Li²⁺ in a magic-angle cone with a harmonic potential: hypervirial bounds

In atomic units, H = −½∇² − 3/r + 8r² acts in the 3D continuum region r < 1, cos θ > 1/√3, with ψ = 0 at r = 1 and ψ = 0 on the cone. Use moments of the density to locate E, the lowest level with the angular factor 3cos²θ − 1, and its force on the wall at r = R = 1, meaning −∂E/∂R at fixed potential. Levels are counted within that sector.

Bounds, including intermediate ones, are rounded outwards (lower ones down, upper ones up). Gaps come from the printed numbers.

With r = x and e = 2E, u = r × (radial function) obeys −u″ + Qu = eu, where Q = 6/x² − 6/x + 16x². Let ∫u² dx = 1 and w = u′(1)². For g(0) = 0, the commutator with g∂ + ∂g gives ⟨Dg⟩ = g(1)w, where Dg = ½g‴ + 2(e − Q)g′ − Q′g. So
  g = x: w = 2e + 6⟨1/x⟩ − 64⟨x²⟩
  g = x²: w = 4e⟨x⟩ − 12⟨1/x⟩ + 18 − 96⟨x³⟩
  g = x³: w = 6e⟨x²⟩ − 21 + 30⟨x⟩ − 128⟨x⁴⟩
  g = x⁴: w = 8e⟨x³⟩ − 24⟨x⟩ + 42⟨x²⟩ − 160⟨x⁵⟩
  g = x⁵: w = 10e⟨x⁴⟩ − 18⟨x²⟩ + 54⟨x³⟩ − 192⟨x⁶⟩
  g = x⁶: w = 12e⟨x⁵⟩ + 66⟨x⁴⟩ − 224⟨x⁷⟩
  g = x⁷: w = 14e⟨x⁶⟩ + 33⟨x⁴⟩ + 78⟨x⁵⟩ − 256⟨x⁸⟩
  g = x⁸: w = 16e⟨x⁷⟩ + 84⟨x⁵⟩ + 90⟨x⁶⟩ − 288⟨x⁹⟩
If Dg > 0 inside and g(1) ≤ 0, the two sides have opposite signs, so no level has that e. Dg is linear in e, so checking two energies excludes all between. The windows below are placed knowing the levels, from local-energy bounds.

The term 8r² is at least 0. Removing the wall at r = 1 lowers every level, to the Coulomb level n = 2 + 1 = 3, so E ≥ −3²/(2·3²) = −0.5000. The search therefore starts at e = −1.

g = x − 2x² + x³ has g(1) = 0 and
  x·Dg = e(2x − 8x² + 6x³) + 30 − 57x + 30x² − 64x³ + 192x⁴ − 128x⁵.
At e = −1 that is 30 − 59x + 38x² − 70x³ + 192x⁴ − 128x⁵, which stays above 2.9 on 0 < x < 1, coming closest near x = 1.
At e = 14 that is 30 − 29x − 82x² + 20x³ + 192x⁴ − 128x⁵, which stays above 0.9 on 0 < x < 1, coming closest near x = 0.73.
This excludes −1 ≤ e ≤ 14.

g = x − 4x³ + 3x⁴ has g(1) = 0 and
  x·Dg = e(2x − 24x³ + 24x⁴) + 6 + 84x − 192x² + 62x³ + 512x⁵ − 480x⁶.
At e = 14 that is 6 + 112x − 192x² − 274x³ + 336x⁴ + 512x⁵ − 480x⁶, which stays above 5.5 on 0 < x < 1, coming closest near x = 0.64.
At e = 18 that is 6 + 120x − 192x² − 370x³ + 432x⁴ + 512x⁵ − 480x⁶, which stays above 1.5 on 0 < x < 1, coming closest near x = 0.65.
This excludes 14 ≤ e ≤ 18.

g = x − 7x² + 35x³ − 74x⁴ + 64x⁵ − 19x⁶ has g(1) = 0 and
  x·Dg = e(2x − 28x² + 210x³ − 592x⁴ + 640x⁵ − 228x⁶) + 90 − 861x + 2826x² − 4324x³ + 4128x⁴ − 5734x⁵ + 11840x⁶ − 12288x⁷ + 4256x⁸.
At e = 18 that is 90 − 825x + 2322x² − 544x³ − 6528x⁴ + 5786x⁵ + 7736x⁶ − 12288x⁷ + 4256x⁸, which stays above 1.1 on 0 < x < 1, coming closest near x = 0.29.
At e = 23 that is 90 − 815x + 2182x² + 506x³ − 9488x⁴ + 8986x⁵ + 6596x⁶ − 12288x⁷ + 4256x⁸, which stays above 0.12 on 0 < x < 1, coming closest near x = 0.61.
This excludes 18 ≤ e ≤ 23.

g = x − 20x² + 177x³ − 813x⁴ + 1917x⁵ − 2352x⁶ + 1433x⁷ − 343x⁸ has g(1) = 0 and
  x·Dg = e(2x − 80x² + 1062x³ − 6504x⁴ + 19170x⁵ − 28224x⁶ + 20062x⁷ − 5488x⁸) + 246 − 4077x + 24822x² − 68716x³ + 105438x⁴ − 130599x⁵ + 213042x⁶ − 398934x⁷ + 526848x⁸ − 366848x⁹ + 98784x¹⁰.
At e = 41 that is 246 − 3995x + 21542x² − 25174x³ − 161226x⁴ + 655371x⁵ − 944142x⁶ + 423608x⁷ + 301840x⁸ − 366848x⁹ + 98784x¹⁰, which stays above 0.67 on 0 < x < 1, coming closest near x = 0.75.
At e = 51 that is 246 − 3975x + 20742x² − 14554x³ − 226266x⁴ + 847071x⁵ − 1226382x⁶ + 624228x⁷ + 246960x⁸ − 366848x⁹ + 98784x¹⁰, which stays above 0.32 on 0 < x < 1, coming closest near x = 0.39.
This excludes 41 ≤ e ≤ 51.

Local-energy bounds show that the lowest level is the only one between e = 23 and 41, with the next Δ ≈ 46.5 higher. For each degree of g, linear programs extend chains of excluded windows inwards from those two values until the steps become small, each aimed part of the way to the known level and checked exactly. On what is left, any g with g(1) = 1 puts w between the extremes of Dg.
degree | new windows | e ≥ | e ≤ | gap/Δ | w ≥ | w ≤ | seconds
4 | 0 | 23 | 41 | 0.39 | 29 | 68 | 0.06
6 | 2 | 24 | 41 | 0.37 | 32 | 68 | 0.1
8 | 11 | 28.6 | 32.1 | 0.075 | 42.1 | 49.1 | 0.3
10 | 12 | 29.60 | 30.01 | 0.0088 | 44.06 | 44.89 | 0.4
12 | 13 | 29.809 | 29.856 | 0.0010 | 44.485 | 44.580 | 0.6
14 | 13 | 29.8247 | 29.8297 | 1.1e-4 | 44.5176 | 44.5276 | 0.7
16 | 14 | 29.82768 | 29.82800 | 6.9e-6 | 44.52354 | 44.52420 | 1
The best of these give 14.91384 ≤ E ≤ 14.91400, and the force w/(2R³) = w/2 lies between 22.26177 and 22.26210.

The eigenfunction has e ≈ 29.83, ⟨1/x⟩ ≈ 1.738, ⟨x⟩ ≈ 0.6152 and ⟨x²⟩ ≈ 0.3994 (uncertified), so the first relation reads w ≈ 59.66 + 10.43 − 25.56 ≈ 44.5.